Entropy of the two-species Widom–Rowlinson gas on a two-dimensional net with coordination 5 and 7

The infinite net has sites A and B in each cell (x,y). The bonds are A–A(0,1), A–B, A–B(−1,0), A–B(0,−1), B–B(1,0), B–B(0,1) and their translates, where a bare letter means cell 0. Each site is empty (0, with n = 0) or holds a particle a or b (n = 1). cᵢⱼ is 1 for two particles of different species and otherwise 0. The Boltzmann weight has a factor (1 − cᵢⱼ) for each bond. Z sums these weights on a box of N sites with free boundaries. Bound p = lim (ln Z)/N, the entropy per site.

Bounds are rounded outwards (lower ones down, upper ones up). Gaps and percentages come from the printed numbers.

Give the states 0, a, b independent probabilities (1/2, 1/2, 0) on every site, which breaks no exclusion. No state has an entropy above p, so p ≥ 0.6931.

Order the sites by y, then x, then letter, and write the weight as a product of one factor W per site, which depends on that site and on a few earlier ones, its shield. Summing over the last site turns its W into a number R(shield), and so on backwards, so each site multiplies Z by between min R and max R. Moving a positive factor from some sites in one W to their translates in another leaves p unchanged, and can make R more even. Each site is numbered 0, and its shield 1, 2, … is the first k of its list.
A: B(−1,0), B(0,−1), A(0,−1), B(1,−1), A(1,−1), B(2,−1), B(−2,0), A(−1,0), A(2,−1)
B: A, B(−1,0), B(0,−1), B(1,−1), A(1,−1), B(2,−1), A(2,−1), B(3,−1), B(−2,0)
Shield states are listed up to permuting the species. States that break an exclusion within the shield cannot occur, and are left out.

With nothing moved, only the sites that interact with site 0 matter.
A: With the exclusion already obeyed on 2–3, W = (1 − c₀₁)(1 − c₀₂)(1 − c₀₃), so R(000) = 3, R(a0b) = R(ab0) = R(abb) = 1, and otherwise R = 2.
B: With the exclusion already obeyed on 1–2 and 1–3, W = (1 − c₀₁)(1 − c₀₂)(1 − c₀₃), so R(000) = 3, R(0ab) = 1, and otherwise R = 2.
Hence 1 × 1 ≤ e^(2p) ≤ 3 × 3, and 0.000 ≤ p ≤ 1.099.

At k = 3, move factors from 3 of A to 0 of A; 2 of A to 0 of B; 2 of B to 0 of B; 2,3 of A to 0,1 of B and 1,2 of B to 0,1 of A.
A: With the exclusion already obeyed on 2–3, W = (1 − c₀₁)(1 − c₀₂)(1 − c₀₃) · (3/5)^(n₀ − n₂ + n₂n₃ − n₃) · (6/5)^(n₀n₁), so R(000) = 1 + 2×3/5 = 11/5, R(00a) = R(0a0) = R(0aa) = 5/3 + 1 = 8/3, R(a00) = 1 + 18/25 = 43/25, R(a0a) = R(aa0) = R(aaa) = 5/3 + 6/5 = 43/15, R(a0b) = R(ab0) = R(abb) = 5/3.
B: With the exclusion already obeyed on 1–2 and 1–3, W = (1 − c₀₁)(1 − c₀₂)(1 − c₀₃) · (3/5)^(n₀ − n₀n₁) · (5/7)^(n₀ − n₂) · (5/6)^(n₁n₂), so R(000) = 1 + 2×3/7 = 13/7, R(00a) = 1 + 3/7 = 10/7, R(0ab) = 7/5, R(a00) = R(a0a) = 1 + 5/7 = 12/7, and otherwise R = 2.
Hence 5/3 × 7/5 ≤ e^(2p) ≤ 43/15 × 2, and 0.423 ≤ p ≤ 0.874.

Next, arbitrary moved factors are optimized for each side separately, the lower one by a local search. The upper bound is then the Markov entropy decomposition, which replaces the entropy per site by that of a site given its shield. Gaps are relative to Δ ≈ 0.719, the midpoint of the best bounds.
k | shield states | p ≥ | p ≤ | gap/Δ | time
3 | 20 | 0.693 | 0.791 | 14% | 0.2 s
4 | 47 | 0.697 | 0.768 | 9.9% | 0.3 s
5 | 101 | 0.707 | 0.741 | 4.7% | 0.3 s
6 | 247 | 0.707 | 0.739 | 4.5% | 0.7 s
7 | 559 | 0.707 | 0.733 | 3.6% | 2 s
8 | 1,272 | 0.707 | 0.732 | 3.5% | 12 s
9 | 2,915 | 0.707 | 0.730 | 3.2% | 40 s

Adding A(1,−1) for A and A(1,−1) for B at k = 5 divides the gap by 2.1, while adding A(−1,0) for A and B(3,−1) for B at k = 8 removes 3.8% of it. The table's lower bounds first beat the product state's at k = 4. The Bethe approximation, 0.7055, lies 0.21% of Δ below the best lower bound. At k = 7, the upper bound is 1.099 with nothing moved, 0.882 with one-site factors, 0.767 with pairs, 0.739 with triples, 0.735 with four-site factors and 0.733 with all.

The local distribution that attains the k = 9 upper bound has, uncertified, ⟨nᵢ⟩ = 0.445, against 0.500 in the product state. With an added weight w^(nᵢ) for each site, w = 2/3 gives p ≤ 0.569 and w = 3/2 gives p ≤ 0.933. As p is convex in ln w, with slope ⟨nᵢ⟩, chords to p ≥ 0.707 prove 0.34 ≤ ⟨nᵢ⟩ ≤ 0.56, averaged over sites.